Partition function of an Ising spin glass on a 3×3 grid with both diagonals

Spins σ = ±1 on sites a to i have H = −ΣJσσ′ over 20 bonds.
J = 1: ab, ae, bf, ce, cf, dg, dh, ef, eg, eh, fh, hi
J = −1: ad, bc, bd, be, de, ei, fi, gh
Bound ln Z at kT = 2.

Bounds are rounded outwards (lower ones down, upper ones up), and the gaps between them come from the printed numbers.

As a trial state, keep only the tree ad, ae, bd, cf, ef, ei, fh, gh. Correlations multiply along it, with t = tanh(1/2) = 0.4621, so the other bonds' J⟨σσ⟩ are: ab via d, t²; bc via daef, −t⁵; be via da, −t³; bf via dae, t⁴; ce via f, t²; de via a, t²; dg via aefh, t⁵; dh via aef, −t⁴; eg via fh, −t³; eh via f, t²; fi via e, t²; hi via fe, −t³. Gibbs–Bogoliubov adds (5t² − 3t³)/T to 9 ln 2 + 8 ln cosh(1/2), so ln Z ≥ 7.585. Retuning the tree's correlations gives 7.795, with ef moving most, to 0.82.

If a random tree contains each bond with probability ρ, then H is the mean of tree models with couplings J/ρ, and convexity bounds ln Z from above. With the three trees
ab, be, bf, cf, de, eh, fi, gh
ae, bd, ce, de, dg, dh, ef, hi
ab, ad, ae, bc, cf, eg, ei, fh
equally likely, ln Z ≤ 9 ln 2 + (8/3) ln cosh(3/4) + (16/3) ln cosh(3/2) ≤ 11.490. Over all 17,745 spanning trees, ρ is the effective resistance: 137/455 on be, de, ef, eh; 34/91 on bd, bf, dh, fh; 83/195 on ae, ce, eg, ei; about 0.45 on ab, ad, bc, cf, dg, fi, gh, hi. The unrounded values give 11.361.

Any n sites can hold Σρ ≤ n − 1, and within that limit the best ρ evens out |J|/ρ. The densest part is the whole graph, with Σ|J| = 20 for eight tree bonds. So ln Z ≤ 9 ln 2 + 8 ln cosh(5/4) ≤ 11.325, whatever the signs.

Splitting Z by the relative signs of some spins merges them into one, which feels the sum of their fields. Each line bounds one branch's ln Z with its own best ρ, after any constant ΣJσσ′/T among the merged spins.
e = h: field a − b + c + 2f; 1/2 + 8 ln 2 + 3 ln cosh(7/6) + 2 ln cosh(1) + 2 ln cosh(1/2) ≤ 8.8512
e = −h: field a − b + c − 2d + 2g − 2i; −1/2 + 8 ln 2 + 4 ln cosh(5/4) + 3 ln cosh(7/6) ≤ 9.2864
e = h = b: field 2a − d + 3f; 7 ln 2 + ln cosh(3/2) + 2 ln cosh(1) + 3 ln cosh(1/2) ≤ 6.936
e = h = −b: field 2c + d + f; 1 + 7 ln 2 + 2 ln cosh(1) + 4 ln cosh(1/2) ≤ 7.201
e = −h = b: field 2a − 3d + f + 2g − 2i; −1 + 7 ln 2 + 3 ln cosh(3/2) + 2 ln cosh(1) + ln cosh(1/2) ≤ 7.407
e = −h = −b: field 2c − d − f + 2g − 2i; 7 ln 2 + 3 ln cosh(7/6) + 2 ln cosh(1) + ln cosh(1/2) ≤ 7.538
e = h = b = d: field a + 3f + g; −1/2 + 6 ln 2 + ln cosh(3/2) + 4 ln cosh(1/2) ≤ 4.995
e = h = b = −d: field 3a + 3f − g; 1/2 + 6 ln 2 + 2 ln cosh(3/2) + 3 ln cosh(1/2) ≤ 6.731
e = h = −b = d: field −a + 2c + f + g; 3/2 + 6 ln 2 + 2 ln cosh(1) + 3 ln cosh(1/2) ≤ 6.887
e = h = −b = −d: field a + 2c + f − g; 1/2 + 6 ln 2 + 2 ln cosh(1) + 3 ln cosh(1/2) ≤ 5.887
e = −h = b = d: field a + f + 3g − 2i; −5/2 + 6 ln 2 + ln cosh(3/2) + 2 ln cosh(1) + 2 ln cosh(1/2) ≤ 3.623
e = −h = b = −d: field 3a + f + g − 2i; 1/2 + 6 ln 2 + ln cosh(3/2) + 2 ln cosh(1) + 2 ln cosh(1/2) ≤ 6.623
e = −h = −b = d: field −a + 2c − f + 3g − 2i; −1/2 + 6 ln 2 + ln cosh(3/2) + 3 ln cosh(7/6) + ln cosh(1/2) ≤ 6.333
e = −h = −b = −d: field a + 2c − f + g − 2i; 1/2 + 6 ln 2 + 3 ln cosh(7/6) + 2 ln cosh(1/2) ≤ 6.598
The table sums Z over these branches and those of further splits, giving each its own retuned tree for the lower bound. The spins are picked greedily for the upper bound, in an untimed search. Gaps are relative to ln Z − 9 ln 2, which by enumeration is 1.970.
spins merged | ln Z ≥ | ln Z ≤ | gap | time
eh | 8.003 | 9.786 | 91% | 0.09 s
ehb | 8.168 | 8.682 | 26% | 0.1 s
ehbd | 8.187 | 8.392 | 10% | 0.1 s
ehbdf | 8.208 | 8.209 | 0.051% | 0.04 s

Of 16 rings of 3 bonds, 10 are frustrated; of 29 rings of 4 bonds, 15 are frustrated. Enumeration gives the levels −10 (×6), −8 (×22), −6 (×36), −4 (×62), … and ln Z = 8.208. Bethe's choice ρ = 1 gives 8.641, which the bounds already show to be too high. At other temperatures, without branching, ln Z is bounded as follows.
T | tree ≥ | exact | reweighted ≤
8 | 6.31 | 6.39 | 6.63
4 | 6.57 | 6.80 | 7.71
1 | 11.83 | 12.29 | 20.75
1/2 | 21.45 | 21.86 | 40.70